Four estimates tested against bounds for the quantum Blume–Capel model on a tetrahedron

The bonds ⟨ij⟩ are 1–2, 1–3, 1–4, 2–3, 2–4, 3–4. For spins 1, H = Σ J SᵢᶻSⱼᶻ + Σ D (Sᵢᶻ)² − Σ h Sᵢˣ. On which side of the lowest eigenvalue E₀ do the usual estimates from three moments of a state φ fall?
  (a) J = −1; D = 4; h = 2; φ is spread over all configurations
  (b) J = 2; D = 1; h = 1; φ is spread over all configurations

Bounds are rounded outwards (lower ones down, upper ones up), while estimates and Ritz values are rounded to the nearest. Percentages come from the rounded numbers as printed.

(a) To avoid roots, write each coefficient as ψ times √2 for every site with Sᶻ = 0. No off-diagonal element is positive, so by Perron–Frobenius some ground state is nonnegative and has every symmetry. Up to the site permutations (1 2 3 4) and (1 2), and flipping all spins, the amplitudes (with their weights) are ψ₁ on ↑↑↑↑ (2), ψ₂ on ↑↑↑0 (16), ψ₃ on ↑↑↑↓ (8), ψ₄ on ↑↑00 (48), ψ₅ on ↑↑0↓ (48), ψ₆ on ↑↑↓↓ (6), ψ₇ on ↑000 (64), ψ₈ on ↑00↓ (48), ψ₉ on 0000 (16). The weight w counts the configurations that share an amplitude, times 2 for each site with Sᶻ = 0. H is symmetric for the squared norm Σ wψ², and ⟨H⟩ = Σ wψ(Hψ)/Σ wψ². On the amplitudes, H acts as
  (Hψ)₁ = 10ψ₁ − 8ψ₂
  (Hψ)₂ = −ψ₁ + 9ψ₂ − ψ₃ − 6ψ₄
  (Hψ)₃ = −2ψ₂ + 16ψ₃ − 6ψ₅
  (Hψ)₄ = −2ψ₂ + 7ψ₄ − 2ψ₅ − 4ψ₇
  (Hψ)₅ = −ψ₃ − 2ψ₄ + 13ψ₅ − ψ₆ − 4ψ₈
  (Hψ)₆ = −8ψ₅ + 18ψ₆
  (Hψ)₇ = −3ψ₄ + 4ψ₇ − 3ψ₈ − 2ψ₉
  (Hψ)₈ = −4ψ₅ − 4ψ₇ + 9ψ₈
  (Hψ)₉ = −8ψ₇

φ = (1, 1, 1, 1, 1, 1, 1, 1, 1) has Hφ = (2, 1, 8, −1, 5, 10, −4, 1, −8) and H²φ = (12, 5, 96, −3, 45, 140, 0, 5, 32). Its means of H, H² and H³ are 0/256, 4480/256, 21760/256, so its energy is η = 0, with variance σ² = 35/2 and third central moment κ = 85. In the span of φ and Hφ, the Ritz values are η + y ± √(y² + σ²) with y = κ/(2σ²), here 17/7 ± √(289/49 + 35/2) ≈ −2.409, 7.266, and φ's squared overlap with the lower state is p = [1 + y/√(y² + σ²)]/2 ≈ 0.751.

For any positive ψ, the lowest level is a weighted average of the entry-by-entry ratios Hψ/ψ, as the overlap of ψ with that nonnegative ground state shows. So the least ratio is a lower bound (Barta), while ⟨H⟩ is an upper bound. ψ = (5, 7, 3, 12, 5, 2, 25, 10, 59) gives Hψ = (−6, −17, 4, −40, −4, −4, −84, −30, −200), with ratios of about −1.2, −2.43, 1.33, −3.33, −0.8, −2, −3.36, −3, −3.39. The least gives E₀ ≥ −200/59 ≥ −3.3899, and ⟨H⟩ = (−60 − 1904 + 96 − 23040 − 960 − 48 − 134400 − 14400 − 188800)/(50 + 784 + 72 + 6912 + 1200 + 24 + 40000 + 4800 + 55696) ≤ −3.3186.

Hence −3.3899 ≤ E₀ ≤ −3.3186, a gap of 2.1% of the trial energy's depth below the best unsymmetrized configuration (at 0). Numerically (uncertified) E₀ ≈ −3.3284, so the lower bound has 86% of the slack.

Set against that enclosure, the estimates from φ (with the Ritz values and p unrounded) are
  Weinstein, η − σ: −4.183, below E₀
  Temple, η − σ²/(β − η) with the upper Ritz value for β: −2.409, above E₀
  Davidson, which multiplies the lower Ritz value's gain on η by 2 − p: −3.008, above E₀
  connected moments, η − σ⁴/κ: −3.603, below E₀
Temple's formula has returned the lower Ritz value, an upper bound: it needs a β that is at most the second level.

(b) Now
  (Hψ)₁ = 16ψ₁ − 4ψ₂
  (Hψ)₂ = −(1/2)ψ₁ + 9ψ₂ − (1/2)ψ₃ − 3ψ₄
  (Hψ)₃ = −ψ₂ + 4ψ₃ − 3ψ₅
  (Hψ)₄ = −ψ₂ + 4ψ₄ − ψ₅ − 2ψ₇
  (Hψ)₅ = −(1/2)ψ₃ − ψ₄ + ψ₅ − (1/2)ψ₆ − 2ψ₈
  (Hψ)₆ = −4ψ₅
  (Hψ)₇ = −(3/2)ψ₄ + ψ₇ − (3/2)ψ₈ − ψ₉
  (Hψ)₈ = −2ψ₅ − 2ψ₇
  (Hψ)₉ = −4ψ₇

φ = (1, 1, 1, 1, 1, 1, 1, 1, 1) has Hφ = (12, 5, 0, 0, −3, −4, −3, −4, −4) and H²φ = (172, 39, 4, 4, 7, 12, 7, 12, 12). Its means of H, H² and H³ are −512/256, 2816/256, 1536/256, so η = −2, with σ² = 7 and κ = 56. The Ritz values are 2 ± √(16 + 7) ≈ −2.796, 6.796, and p ≈ 0.917.

ψ = (2, 6, 19, 19, 42, 56, 42, 56, 56) gives Hψ = (8, −27/2, −56, −56, −253/2, −168, −253/2, −168, −168), with ratios of about 4, −2.25, −2.95, −2.95, −3.01, −3, −3.01, −3, −3. The least gives E₀ ≥ −253/84 ≥ −3.0120, and ⟨H⟩ = (32 − 1296 − 8512 − 51072 − 255024 − 56448 − 340032 − 451584 − 150528)/(8 + 576 + 2888 + 17328 + 84672 + 18816 + 112896 + 150528 + 50176) ≤ −3.0018.

Hence −3.0120 ≤ E₀ ≤ −3.0018, a gap of 0.34% of the trial energy's depth below the best unsymmetrized configuration (at 0). Numerically E₀ ≈ −3.0020, so the lower bound has 98% of the slack.

Set against that enclosure, the estimates from φ (with the Ritz values and p unrounded) are
  Weinstein: −4.646, below E₀
  Temple: −2.796, above E₀
  Davidson: −2.862, above E₀
  connected moments: −2.875, above E₀